Torsional levels of 2-vinylpyrrole

Let φ be the N–C–C–C dihedral angle of 2-vinylpyrrole (SMILES C=Cc1ccc[nH]1). In cm⁻¹, on 2π-periodic functions,

H = −(d/dφ)F(d/dφ) + V, F = 1.65 + 0.11 cos 2φ,
V = 900 − 119 cos φ − 821 cos 2φ − 73 cos 3φ + 99 cos 4φ + 14 cos 5φ.

V was fitted to MP2/def2-TZVP energies along a relaxed scan (rms error 10 cm⁻¹), and F to the inverse reduced moment of inertia; the rounded numbers define H. Let E₀ < E₁ < … be the levels whose states are even in φ. Bound the ground level E₀ and the spacings above it, and find what they prove about the shape of 2-vinylpyrrole. All claims are about this model, not about experiment.

Bounds, including derived ones, the tabulated min U and any figure marked "at least", are rounded outwards (lower ones down, upper ones up). Percentages come from the printed numbers.

Between 0° and 180°, V peaks at 88° (1822.9). The well at 0° has V = 0.000 and V″ = 2126.00, so its harmonic quantum is √(2·1.76000·2126.00) = 86.507 and its harmonic ground level 43.254. The well at 180° has V = 356.000 and V″ = 1274.00, so its harmonic quantum is √(2·1.76000·1274.00) = 66.966 and its harmonic ground level 389.483.

For any S(φ), Barta's inequality with exp S gives E₀ ≥ min U, where U = V − (FS′)′ − FS′². A cosine series S makes U a polynomial in cos φ, whose minimum is checked by Sturm's theorem.

S = 24.6 cos φ gives U ≈ 417.385 − 79.763 cos φ − 355.027 cos 2φ − 68.941 cos 3φ + 115.642 cos 4φ + 14.000 cos 5φ, with the minima 42.936 at 8° and 263 at 150°.

S = 28.1 cos φ − 0.86 cos 2φ gives a U with the minima 43.060 at 8° and 44.669 at 137°.

S = 22.428885 cos φ + 4.56406 cos 2φ − 1.75805 cos 3φ gives a U with the minima 43.758103 at 6°, 43.758138 at 19° and 377 at 180°.

cosines in S | best min U found | distance to the upper bound 43.758603, relative to the zero-point energy 43.8 | time
1 | 42.93 | 1.9% | 80 ms
2 | 43.06 | 1.6% | 100 ms
3 | 43.75810 | 0.0011% | 200 ms

Excited levels need another argument. Keep cos mφ for m ≤ M. Within the omitted waves H ≥ 1.54m², and only the first 5 of them couple back, so a finite matrix bounds every level from below. That floor passes E₂ only from m ≈ √(390.0/1.54) = 15.9. The upper ends are Ritz values, and the results after this table use M = 30. Rows that would repeat the one above are left out.

M | E₀ | E₂ | time
6 | [−160, 66] | [96, 524] | 7 ms
12 | [23, 44] | [155, 391] | 10 ms
18 | [43.75848, 43.75865] | [327, 391] | 20 ms
24 | [43.758602, 43.758603] | [390.041564, 390.041565] | 20 ms

In this table Barta's bound with 3 cosines is passed at M = 18. The lowest harmonic level, 43.254, is too low by at least 0.50.

With E₁ in [223.0275, 223.0276], the spacing E₁ − E₀ is 179.26 to 179.27. The same truncation works in the other sector, where the bounds are subtracted before rounding. Among sin mφ, the lowest level is 88.764 to 88.765 above E₀. E₀ is about 1779.1 below the lowest peak, at 88°.

Which levels belong to the well at 180°? A Ritz vector's residual, over the certified distance to the neighbouring levels, bounds the error in any probability (Davis–Kahan), here by 2×10⁻⁶. The weights from 88° to 180°, with its symmetric images, are:

level | energy | weight
E₀ | [43.758602, 43.758603] | ≤ 0.001
E₁ | [223.0275, 223.0276] | ≤ 0.001
E₂ | [390.041564, 390.041565] | ≥ 0.999

So E₂ is the first of these levels to lie mostly in that range, and it is below the well's rim, 1822.9. That conformer of 2-vinylpyrrole is 346.28 to 346.29 cm⁻¹ above the ground level. Against the well at 0°, the minima alone would say 356.00, and the harmonic levels 346.23.

Gaps and ratios use the printed bounds unless stated. Intermediate decimals and uncertified values are each rounded from full precision.